Temple's bound for He₆H¹²⁺ as a piece of the simple cubic lattice

Nuclei 1–7, of charges 2, 1, 2, 2, 2, 2, 2, are fixed at (0,0,0), (0,0,1), (0,1,0), (0,1,1), (1,0,0), (1,0,1) and (1,1,1), in units of 1.2. An electron in ℝ³, at distances r₁, …, r₇ from them, has H = −½Δ − 2/r₁ − 1/r₂ − 2/r₃ − … − 2/r₇ in atomic units. We enclose its ground energy E from a trial function's mean ⟨H⟩ and variance σ².

Bounds are rounded outwards (lower ones down, upper ones up), and gaps come from the printed numbers. Each basis's ⟨H⟩ and Eckart's numerator are rounded up, and ρ and Eckart's denominator down.

The point group C₃v makes the sites within {1,4,6} and {3,5,7} equivalent. The distances, which the sums use unrounded, are
site | to 1 | to 2 | to 3 | to 4 | to 5 | to 6 | to 7 | others' charge/distance, summed | ⟨H⟩ in its 1s orbital
1 | 0 | 1.2 | 1.2 | 1.70 | 1.2 | 1.70 | 2.08 | 7.49 | −9.36
2 | 1.2 | 0 | 1.70 | 1.2 | 1.70 | 1.2 | 1.70 | 8.54 | −7.72
3 | 1.2 | 1.70 | 0 | 1.2 | 1.70 | 2.08 | 1.70 | 7.24 | −9.13

The ground state has no node, so the group leaves it unchanged, and all trial functions below are invariant too. If ρ is at most the next level of that symmetry, then ⟨(H−E)(H−ρ)⟩ ≥ 0, so E ≥ ⟨H⟩ − σ²/(ρ − ⟨H⟩) once ⟨H⟩ < ρ. Birman–Schwinger with N Sturmian shells on each of the 7 sites and a bounded tail certifies these floors under the first three such levels:
N | lowest | second | third | time
2 | −16.3 | −16.0 | −12.6 | 20 ms
4 | −11.3 | −9.31 | −7.86 | 20 ms
6 | −11.0 | −8.61 | −7.08 | 50 ms
8 | −11.0 | −8.54 | −6.99 | 90 ms
12 | −11.0 | −8.51 | −6.96 | 1.0 s
14 | −10.92 | −8.504 | −6.951 | 2.4 s
So take ρ = −8.51.

As a first trial function u, add up
−e^(−0.3rᵢ²) + 10e^(−1.5rᵢ²) + 8e^(−10rᵢ²) for i = 1,4,6;
6e^(−1.5r₂²) + e^(−10r₂²);
8e^(−1.5rᵢ²) + 6e^(−10rᵢ²) for i = 3,5,7.
With T = −½Δ and V = T − H, normalized u has ⟨T⟩ = 1.86, ⟨V⟩ = 12.30, ‖Tu‖² = 13.27, 2⟨Tu,Vu⟩ = 63.54 and ⟨V²⟩ = 166.31. So ⟨H⟩ is in [−10.45, −10.44] and σ² = ‖Hu‖² − ⟨H⟩² ≈ 13.27 − 63.54 + 166.31 − 109.06, from unrounded integrals, is at most 6.98, which gives E ≥ −10.45 − 6.98/1.93 ≥ −14.1.

Now give each site Gaussians with exponents 0.08×2.5ʲ, j = 0–31 for s, 1–10 for p, 1–6 for d and 2–4 for f, and keep their combinations of that symmetry; the interval integrals take 11 s. Temple uses the Ritz vector, and Lehmann's bound is Temple's maximized over the basis, which grows in j or in angular momentum, whichever gives the smaller σ². The split is the percentage of σ² within 0.06 of a site, from 0.06 to 0.6, and beyond 0.6 (uncertified).
basis | size | ⟨H⟩ | σ² ≤ | split | Temple | Lehmann | its gap/(−E)
s, j≤3 | 12 | −10.37 | 6.70 | 26/47/27 | −14.0 | −13.7 | 31%
sp, j≤3 | 27 | −10.71 | 4.39 | 34/53/13 | −12.8 | −12.5 | 16%
sp, j≤6 | 51 | −10.877 | 2.97 | 78/15/7 | −12.14 | −11.88 | 9.2%
sp, j≤10 | 83 | −10.884 | 0.829 | 66/8/26 | −11.24 | −11.20 | 2.9%
sp, j≤15 | 98 | −10.884 | 0.335 | 18/18/64 | −11.03 | −11.01 | 1.2%
spd, j≤15 | 140 | −10.9121 | 0.0737 | 76/3/21 | −10.943 | −10.942 | 0.27%
spd, j≤20 | 155 | −10.91219 | 0.0238 | 25/10/65 | −10.9221 | −10.9211 | 0.082%
spdf, j≤20 | 185 | −10.91353 | 0.00610 | 93/3/4 | −10.9161 | −10.9161 | 0.024%
spdf, j≤25 | 200 | −10.913534 | 0.00104 | 60/16/24 | −10.91397 | −10.91393 | 0.0036%
spdf, j≤31 | 218 | −10.913534 | 0.000493 | 17/33/50 | −10.91374 | −10.91371 | 0.0016%
In the last row Temple's bound is 0.000493/2.40 ≈ 0.00021 under ⟨H⟩, and beats the Sturmian floor −10.92.

Raising the top exponent from 7.3×10⁶ to 7.1×10⁸ divides σ² by 5.9 and lifts Temple's bound by 0.0021, while the unrounded ⟨H⟩ moves by less than 10⁻⁹. A missing cusp costs variance in proportion to (charge × ψ)² at the site. The best ψ has |ψ| = 0.64 at {1,4,6}, |ψ| = 0.29 at {2} and |ψ| = 0.54 at {3,5,7}, which, counting every site, predicts shares of 58%, 1% and 41%; within 0.06 of the sites, the row spdf, j≤20 has 57%, 1% and 42%.

Leaving out some of the 218 functions moves the two unrounded bounds as follows:
left out | ⟨H⟩ rises by | Lehmann falls by
j>10 | 2.6×10⁻⁵ | 0.20
exponents up to 0.2 | 2.2×10⁻⁶ | 1.4×10⁻⁵
p | 0.0085 | 0.066
d | 0.018 | 0.048
f | 0.0013 | 0.0050
those on {1,4,6} | 0.098 | 0.11
those on {2} | 0.0018 | 0.0029
those on {3,5,7} | 0.070 | 0.040

The second level's floor from N = 2, −16.0, is under E itself and can't serve as ρ. With ρ = −9.31 from N = 4, Temple's last gap would be 0.00031 in place of 0.00021. Ignoring symmetry, ρ couldn't exceed the first excited level, about −9.51 (uncertified), which would widen the gap at least 1.7-fold. Lehmann's method with two levels under ρ = −6.96 gives E ≥ −10.91364. Its floor for the second level of this symmetry, with the second Ritz value, puts that level in [−8.49617, −8.49552], which is [2.41736, 2.41812] above E. By Eckart's inequality, at most (⟨H⟩ − E)/(ρ − E) ≤ 0.00011/2.40 ≤ 4.6×10⁻⁵ of the last Ritz vector's squared norm lies outside the true state. Altogether −10.91364 ≤ E ≤ −10.913534.